Inner projections for two particles in a two-dimensional trap, with Lorentzian repulsion

Two particles in ℝ² have H = ½(p₁² + p₂² + r₁² + r₂²) + V in oscillator units, with V = 50/(0.25 + r²) at distance r. E is the lowest level with relative angular momentum 5 (as for polarized fermions) and an unexcited centre of mass.

Bounds are rounded outwards (lower ones down, upper ones up). Gaps come from the printed numbers.

Write the state as f(r) times the free r⁵ exp(−r²/4). On f, H = 7 + K + V, and means ⟨…⟩ have the weight r¹¹ exp(−r²/2). Here Krᵏ = k rᵏ − k(k + 10) rᵏ⁻², so Kr² = −24 + 2r² and Kr³ = −39r + 3r³. Its levels are 0, 2, 4, 6, … ⟨Krᵏ⟩ = 0 and ⟨r⟩ = μ = (693/256)√(π/2) ≈ 3.392761 give ⟨r²⟩ = 12, ⟨r³⟩ = 13μ, ⟨r⁴⟩ = 168, ⟨r⁵⟩ = 195μ, ⟨r⁶⟩ = 2688, ⟨r⁷⟩ = 3315μ and ⟨r⁸⟩ = 48384.

Schwarz's inequality gives V ≥ |g⟩⟨g|/⟨g²/V⟩ for any g. Choosing g = (K − ε)f makes this weaker repulsion solvable: it lifts as many of K's levels above ε as the quadratic form G = ⟨fg⟩ + ⟨g²/V⟩ has negative directions. Try f = 1, with Kf = 0 and 1/V = (0.25 + r²)/50:
⟨(0.25 + r²)f²⟩ = ⟨1/4 + r²⟩ = 1/4 + 12 = 49/4.
So G = (49/200)ε² − ε, negative from 0 to 4.082. K's next level is 2, so this proves only E − 7 ≥ 2.

At ε = 3.613, two levels must be lifted:
f = 1 − 0.042r² − 0.0055r³
g = −2.605 + 0.2145r + 0.067746r² + 0.0033715r³
⟨fg⟩ ≈ −0.4344
⟨g²/V⟩ ≈ 0.2077;
f = 1 − 0.63r² + 0.33r³
g = 11.507 − 12.87r + 1.01619r² − 0.20229r³
⟨fg⟩ ≈ −285.1122
⟨g²/V⟩ ≈ 285.0971.
G ≈ [[−0.2267, 0.00888], [0.00888, −0.0151]] is negative definite, so E − 7 ≥ 3.613. Bazley's projection on 1, 2, 4, 8 and 16 of K's eigenfunctions gives 2.000, 3.6065, 3.613417, 3.613427837 and 3.613427879.

Building f from the first n of 1, r², r³, …, with Rayleigh–Ritz in the same, encloses E − 7. Gaps are relative to V's shift of this level, about 3.61.
n | lower | upper | gap | time
2 | 3.606 | 3.672 | 1.8% | 10 ms
3 | 3.61314 | 3.61387 | 0.020% | 60 ms
4 | 3.6134269 | 3.6134288 | 5.3×10⁻⁵% | 10 ms
6 | 3.6134278786 | 3.6134278809 | 6.4×10⁻⁸% | 20 ms
So, with Bazley's lower bound, 10.613427879 ≤ E ≤ 10.6134278809.